A strict-correlation bound on the ground state of four electrons hopping on 10 sites of a simple cubic lattice

A finite lattice model has four spin-polarized electrons, at most one per site. The sites are A (0,0,0), B (0,1,0), C (0,1,1), D (1,1,1), E (0,2,1), F (1,2,1), G (0,0,2), H (1,0,2), J (0,1,2), K (1,1,2). The Coulomb pair energy 100/r is rounded to w = 100, 71, 58, 50, 45, 41 at squared distances r² = 1, 2, 3, 4, 5, 6. A uniform field, adding 30 per unit of the first coordinate, gives the rounded site energies v = A 0, B 0, C 0, D 30, E 0, F 30, G 0, H 30, J 0, K 30. With n_i counting the particles on site i, the Hamiltonian is Ĥ = T + Σ v_i n_i + W, where W is the total repulsion and T hops with amplitude −t = −30 along the bonds AB, BC, CD, CE, CJ, DF, DK, EF, GH, GJ, HK, JK. E₀ is its lowest eigenvalue.

Bounds are rounded outwards (lower ones down, upper ones up). Gaps come from the printed numbers.

The pair energies are
    B   C   D   E   F  G   H   J   K
A 100  71  58  45  41 50  45  45  41
B     100  71  71  58 45  41  50  45
C         100 100  71 71  58 100  71
D              71 100 58  71  71 100
E                 100 45  41  71  58
F                     41  45  58  71
G                        100 100  71
H                             71 100
J                                100

Upper bounds. Without hopping, the best configuration (list of occupied sites) is AEGK, with repulsion 45 + 50 + 41 + 45 + 58 + 71 = 310 and site energy 30, so E₀ ≤ 340. A trial vector from diagonalizing 210 states gives E₀ ≤ 220.68, with ⟨n⟩ = A 0.69, B 0.33, C 0.19, D 0.20, E 0.65, F 0.29, G 0.71, H 0.25, J 0.32, K 0.38 (rounding makes them total 4.01). Gaps are relative to the 119.32 that hopping gains.

Lower bounds. For any potential u, Ĥ = (T + Σ (v_i + u_i) n_i) + (W − Σ u_i n_i). The first part describes free fermions, and is at least the sum of its lowest filled levels, which are rounded down here. The second is classical, and is at least its minimum over the 210 configurations.
1. Take u = 0. The filled levels sum to −71.74 − 41.57 − 28.10 + 0.00 = −141.41. The classical minimum is 305, at AFHJ. So E₀ ≥ 163.59 (gap 48%).
2. Take u = −v, which leaves bare hopping. The filled levels sum to −81.22 − 50.84 − 35.50 − 15.85 = −183.41. The classical minimum is 310 + 30 = 340, at AEGK. So E₀ ≥ 156.59 (gap 54%).
3. Take the mean field of the trial occupations, Σ_{j≠i} w_ij ⟨n_j⟩, rounded and shifted: u = (0, 64, 135, 101, 28, 56, 24, 65, 94, 66). The filled levels sum to −13.37 − 2.60 + 7.03 + 55.52 = 46.58. The classical minimum is 323 − 279 = 44, at BFHJ. So E₀ ≥ 90.58 (gap 109%).
4. Maximize over u, which is Kohn–Sham theory with the strictly correlated functional, and round: u = (7, 32, 83, 47, 18, 0, 16, 2, 50, 30). The filled levels sum to −33.28 − 19.54 − 12.47 + 26.99 = −38.30. The classical minimum is 345 − 106 = 239, at ACFG (tied with ACFH, ACGK, ADEG, ADEJ, AEGK, BEGK and BFHJ). So E₀ ≥ 200.70 (gap 17%).

Before u is rounded, mixtures of the free ground states and of the classical minima share one density, A 0.64, B 0.36, C 0.16, D 0.25, E 0.62, F 0.33, G 0.72, H 0.26, J 0.23, K 0.42 (uncertified; rounding makes them total 3.99). The determinant of the filled levels is itself a trial state, with energy at most 225.6. The gap of 19.98 has two sources: the trial vector lies 3.21 above step 4's sum of levels and 16.77 above its classical minimum. Eight of the vector's likeliest configurations are
configuration | repulsion W | Σu | W − Σu above its minimum | probability
AEGK | 45 + 50 + 41 + 45 + 58 + 71 = 310 | 71 | 0 | 0.123
AEGJ | 45 + 50 + 45 + 45 + 71 + 100 = 356 | 91 | 26 | 0.071
ADEG | 58 + 45 + 50 + 71 + 58 + 45 = 327 | 88 | 0 | 0.066
BEGK | 71 + 45 + 45 + 45 + 58 + 71 = 335 | 96 | 0 | 0.064
AFGK | 41 + 50 + 41 + 41 + 71 + 71 = 315 | 53 | 23 | 0.044
AFGJ | 41 + 50 + 45 + 41 + 58 + 100 = 335 | 73 | 23 | 0.042
ACEG | 71 + 45 + 50 + 100 + 71 + 45 = 382 | 124 | 19 | 0.040
AEHJ | 45 + 45 + 45 + 41 + 71 + 71 = 318 | 77 | 2 | 0.034

Changing the hopping, with u optimized anew and each gap relative to that hopping's gain:
t | E₀ ≥, with u = 0 | E₀ ≥, best u | E₀ ≤ | gap
2 | 298.7 | 336.70 | 338.80 | 175%
5 | 288.0 | 326.81 | 333.10 | 91%
20 | 217.9 | 254.20 | 272.28 | 27%
30 | 163.5 | 200.70 | 220.68 | 17%
50 | 42.9 | 87.88 | 110.41 | 9.8%
200 | −871.9 | −814.58 | −788.75 | 2.3%